The Hartree–Fock weight in H₂CBH, from energy moments

H₂CBH is planar (yz), with C–B–H′ in that order along the twofold axis z. It has C–H = 1.10 Å, C–B = 1.38 Å, B–H′ = 1.19 Å and ∠HCB = 122°. Ĥ is the Coulomb Hamiltonian of 8 electrons (6 more are frozen) in 9 orbitals: 4a₁² 1b₂² 5a₁² 1b₁² of Hartree–Fock (RHF) in cc-pVDZ, and the lowest 5 of the 6 virtual combinations closest to the STO-3G space. Its rounded integrals define a finite-basis problem, not the continuum one. Energies are in mEh, with totals counted from E(RHF) = −64.227 Eh. The Fock levels are 4a₁ −641 (41% on B), 1b₂ −559 (51% on C), 5a₁ −548 (38% on C), 1b₁ −330 (58% on C), 2b₂ 195 (89% on B), 2b₁ 319 (58% on B), 6a₁ 505 (48% on B), 7a₁ 644 (49% on H) and 3b₂ 728 (49% on C). Percentages are uncertified weights of orbitals on sets of like atoms and, below, of vectors in excitations i → a of the RHF determinant (only the largest are listed).

ψ is the lowest of 1408 ¹A₁ states (in C₂v), with energy E₀. Bound w = |⟨Φ|ψ⟩|², for the RHF determinant Φ, from its Lanczos coefficients a_k (diagonal) and b_k, which encode its energy moments, and a sharp floor under the second level. Bounds are rounded outwards. Widths are taken from the printed bounds; other table entries, intermediate steps and diagnostics use unrounded values.

As exceptions, (V/D)², the share of the variance and the share of the slack come from the printed numbers.

The second ¹A₁ level (43% 1b₂ → 2b₂), rounded down, is β = 319. A verified Cholesky factorization of Ĥ − β plus a rank-one term proves that only ψ lies below it (this step needs the whole matrix, and is not timed below). So w is Φ's whole weight below 319. These are the heaviest excitations in ψ, each with the norm V and mean energy D of its part of ĤΦ, and the first-order weight (V/D)² (all uncertified):
excitation | coupling V | energy D | (V/D)² | weight in ψ
1b₁² → 2b₁² | 118 | 715 | 0.027 | 0.021
1b₂² → 3b₂² | 105 | 1818 | 0.0033 | 0.0028
1b₂ 1b₁ → 2b₂ 2b₁ | 56 | 1020 | 0.0030 | 0.0027
1b₂ 5a₁ → 7a₁ 3b₂ | 86 | 1856 | 0.0021 | 0.0023
4a₁² → 6a₁² | 79 | 1597 | 0.0024 | 0.0020

Their V² make up 45% of the variance, b₁² = 303.63². With a₁ = 0, Cantelli's inequality gives w ≥ 319²/(319² + 303.63²) ≈ 0.524. Next, a₂ = 1547.42, so the Ritz values are 773.71 ∓ √(773.71² + 303.63²) = −57.44 and 1604.86. As E₀ is below the first, averaging (Ĥ − 1604.86)² in Φ gives w ≤ (303.63² + 1604.86²)/1662.30² ≈ 0.966 (Gauss). For the other side, the pivots of the Lanczos matrix minus β start from d₁ = −319, with d₂ = 1547.42 − 319 + 303.63²/319 = 1517.4. Closing the chain with a* = β + b₂²/d₂ = 319 + 607.76²/1517.4 = 562.4 makes β an eigenvalue, with the levels −86.6, 319 and 1877.4 (Gauss–Radau) and the lowest eigenvector (1, −0.2851, 0.2670). No spectrum with these moments has less weight below β (Chebyshev–Markov–Stieltjes), so w ≥ 1/(1 + 0.2851² + 0.2670²) ≈ 0.867.

Repeating this for 9 steps (13 ms to find a_k and b_k), the lowest levels also enclose E₀ (Lehmann, Ritz). The last column uses the uncertified w = 0.94612:
k | a_k | b_k | d_k | a* | E₀ ≥ | E₀ ≤ | w ≥ | w ≤ | width/(1 − w)
1 | 0 | 304 | −319 | 30 | −289.1 | 0 | 0.524 | 1 | 8.8
2 | 1547 | 608 | 1517 | 562 | −86.6 | −57.4 | 0.867 | 0.966 | 1.8
3 | 2152 | 1165 | 1590 | 1173 | −71.4 | −63.8 | 0.921 | 0.955 | 0.63
4 | 2780 | 1278 | 1607 | 1335 | −68.1 | −65.8 | 0.936 | 0.950 | 0.26
5 | 3786 | 1661 | 2452 | 1444 | −66.97 | −66.27 | 0.9428 | 0.9473 | 0.084
6 | 3984 | 1774 | 2540 | 1558 | −66.63 | −66.41 | 0.9450 | 0.9467 | 0.032
7 | 3568 | 1361 | 2010 | 1240 | −66.523 | −66.463 | 0.94583 | 0.94633 | 0.0093
8 | 2816 | 1409 | 1576 | 1579 | −66.501 | −66.480 | 0.94602 | 0.94622 | 0.0037
9 | 3175 | 1476 | 1596 | 1684 | −66.4940 | −66.4866 | 0.946086 | 0.946164 | 0.0014

At k = 3, 74% of the slack is in the lower bound, whose spectrum puts 0.046 at 319. The true second level has 4.5×10⁻⁵, and the heaviest excited levels have 0.012 at 665 (64% 1b₁² → 2b₁²), 0.0029 at 841 (31% 1b₂ 1b₁ → 2b₂ 2b₁) and 0.0027 at 1491 (34% 4a₁² → 6a₁²), uncertified. Lowering β to 126 or 11 would leave w ≥ 0.851 or 0.562. Knowing E₀ = −66.49 would give Eckart's w ≥ 319/385.49 ≈ 0.827, and Gordon's w ≤ 1/(1 + (66.49/303.63)²) ≈ 0.955, and then [0.932, 0.949] at k = 2, [0.9423, 0.9466] at k = 3 and [0.9451, 0.9463] at k = 4.

Varying C–B, with new orbitals each time:
C–B | b₁ | a₂ | b₂ | β | w ≥ (Cantelli) | w at k = 2 | w later | heaviest excitation
1.20 Å | 313 | 1606 | 596 | 368 | 0.579 | [0.889, 0.966] | [0.9502, 0.9525] at k = 5 | 1.3% 1b₁² → 2b₁²
1.38 Å | 304 | 1547 | 608 | 319 | 0.524 | [0.867, 0.966] | [0.9428, 0.9473] at k = 5 | 2.1% 1b₁² → 2b₁²
1.60 Å | 301 | 1475 | 628 | 261 | 0.428 | [0.821, 0.963] | [0.9315, 0.9351] at k = 6 | 3.1% 1b₁² → 2b₁²
1.90 Å | 315 | 1335 | 646 | 164 | 0.213 | [0.672, 0.953] | [0.8988, 0.9024] at k = 8 | 4.6% 1b₁² → 2b₁²

So w falls at each step from 1.20 Å to 1.90 Å.